Testing seven moments of two boson modes

The a are boson annihilation operators. Does any state have these means?
  (a) ⟨a₁⟩ = 0.06, ⟨a₁†a₁⟩ = 0.34, ⟨a₂†a₂⟩ = 1.48, ⟨a₂†²a₁⟩ = 0, ⟨a₂†a₁a₂⟩ = 0.06, ⟨a₂†²a₁²⟩ = 0.64, ⟨a₁†a₂†a₁a₂⟩ = 0.02
  (b) ⟨a₁⟩ = −0.1, ⟨a₁†a₁⟩ = 0, ⟨a₂†a₂⟩ = 1, ⟨a₂†²a₁⟩ = −0.68, ⟨a₂†a₁a₂⟩ = 0, ⟨a₂†²a₁²⟩ = −0.46, ⟨a₁†a₂†a₁a₂⟩ = 0.2
  (c) ⟨a₁⟩ = 0.28, ⟨a₁†a₁⟩ = 0.36, ⟨a₂†a₂⟩ = 0.84, ⟨a₂†²a₁⟩ = 0.16, ⟨a₂†a₁a₂⟩ = 0.08, ⟨a₂†²a₁²⟩ = 0.32, ⟨a₁†a₂†a₁a₂⟩ = 0.16
  (d) ⟨a₁⟩ = −0.6, ⟨a₁†a₁⟩ = 1.14, ⟨a₂†a₂⟩ = 0.9, ⟨a₂†²a₁⟩ = −1.18, ⟨a₂†a₁a₂⟩ = −0.3, ⟨a₂†²a₁²⟩ = −0.04, ⟨a₁†a₂†a₁a₂⟩ = 0.04

(a) For A = x₁·a₂† + x₂·a₁†a₂ + x₃·a₂†a₁ with real x, every state has ⟨A†A⟩ = xᵀMx ≥ 0. Here Mᵢⱼ is the real part of ⟨Oᵢ†Oⱼ⟩, for the operators O in A. The given means are real, so the adjoint of each operator has the same mean:
  M₁₁ = 1 + ⟨a₂†a₂⟩; M₁₂ = ⟨a₂†²a₁⟩; M₁₃ = ⟨a₁⟩ + ⟨a₂†a₁a₂⟩
  M₂₂ = ⟨a₂†a₂⟩ + ⟨a₁†a₂†a₁a₂⟩; M₂₃ = ⟨a₂†²a₁²⟩
  M₃₃ = ⟨a₁†a₁⟩ + ⟨a₁†a₂†a₁a₂⟩
With the given numbers, M = [[2.48, 0, 0.12], [0, 1.5, 0.64], [0.12, 0.64, 0.36]]. No principal 2 × 2 minor is negative. Completing squares,
  50xᵀMx = (1/31)(62x₁ + 3x₃)² + (1/75)(75x₂ + 32x₃)² + (9431/2325)x₃².

No square has a negative coefficient, which proves nothing by itself. But the means are those of (3a₂† + a₁†a₂† + 2a₁†² + 4a₂†²)|0⟩, of squared norm 50.

(b) With the given numbers, M = [[2, −0.68, −0.1], [−0.68, 1.2, −0.46], [−0.1, −0.46, 0.2]]. Completing squares,
  50xᵀMx = (1/10)(−5x₁ − 23x₂ + 10x₃)² + (13/30)(15x₁ − 7x₂)² − (212/15)x₂².

The squared forms are independent, so a negative coefficient makes xᵀMx negative for some x, and no state has these means. For example, A = a₂† + 4a₂†a₁ + 2a₁†a₂ demands 1 + 8⟨a₁⟩ + 16⟨a₁†a₁⟩ + 5⟨a₂†a₂⟩ + 8⟨a₂†a₁a₂⟩ + 4⟨a₂†²a₁⟩ + 16⟨a₂†²a₁²⟩ + 20⟨a₁†a₂†a₁a₂⟩ ≥ 0, but 1 + 8·(−0.1) + 5 + 4·(−0.68) + 16·(−0.46) + 20·0.2 = −0.88.

(c) With the given numbers, M = [[1.84, 0.16, 0.36], [0.16, 1, 0.32], [0.36, 0.32, 0.52]]. Completing squares,
  25xᵀMx = (1/13)(9x₁ + 8x₂ + 13x₃)² + (1/3393)(−20x₁ + 261x₂)² + (10349/261)x₁².

The means pass, and are those of (3 + a₁† + a₂† + 2a₁†a₂† + a₁†² + 2a₂†²)|0⟩, of squared norm 25.

(d) With the given numbers, M = [[1.9, −1.18, −0.9], [−1.18, 0.94, −0.04], [−0.9, −0.04, 1.18]]. Completing squares,
  50xᵀMx = (1/47)(−59x₁ + 47x₂ − 2x₃)² + (1/46248)(984x₁ − 2233x₃)² − (48119/984)x₃².

No state has these means: A = a₂† + a₂†a₁ + a₁†a₂ demands 1 + 2⟨a₁⟩ + ⟨a₁†a₁⟩ + 2⟨a₂†a₂⟩ + 2⟨a₂†a₁a₂⟩ + 2⟨a₂†²a₁⟩ + 2⟨a₂†²a₁²⟩ + 2⟨a₁†a₂†a₁a₂⟩ ≥ 0, but 1 + 2·(−0.6) + 1.14 + 2·0.9 + 2·(−0.3) + 2·(−1.18) + 2·(−0.04) + 2·0.04 = −0.22.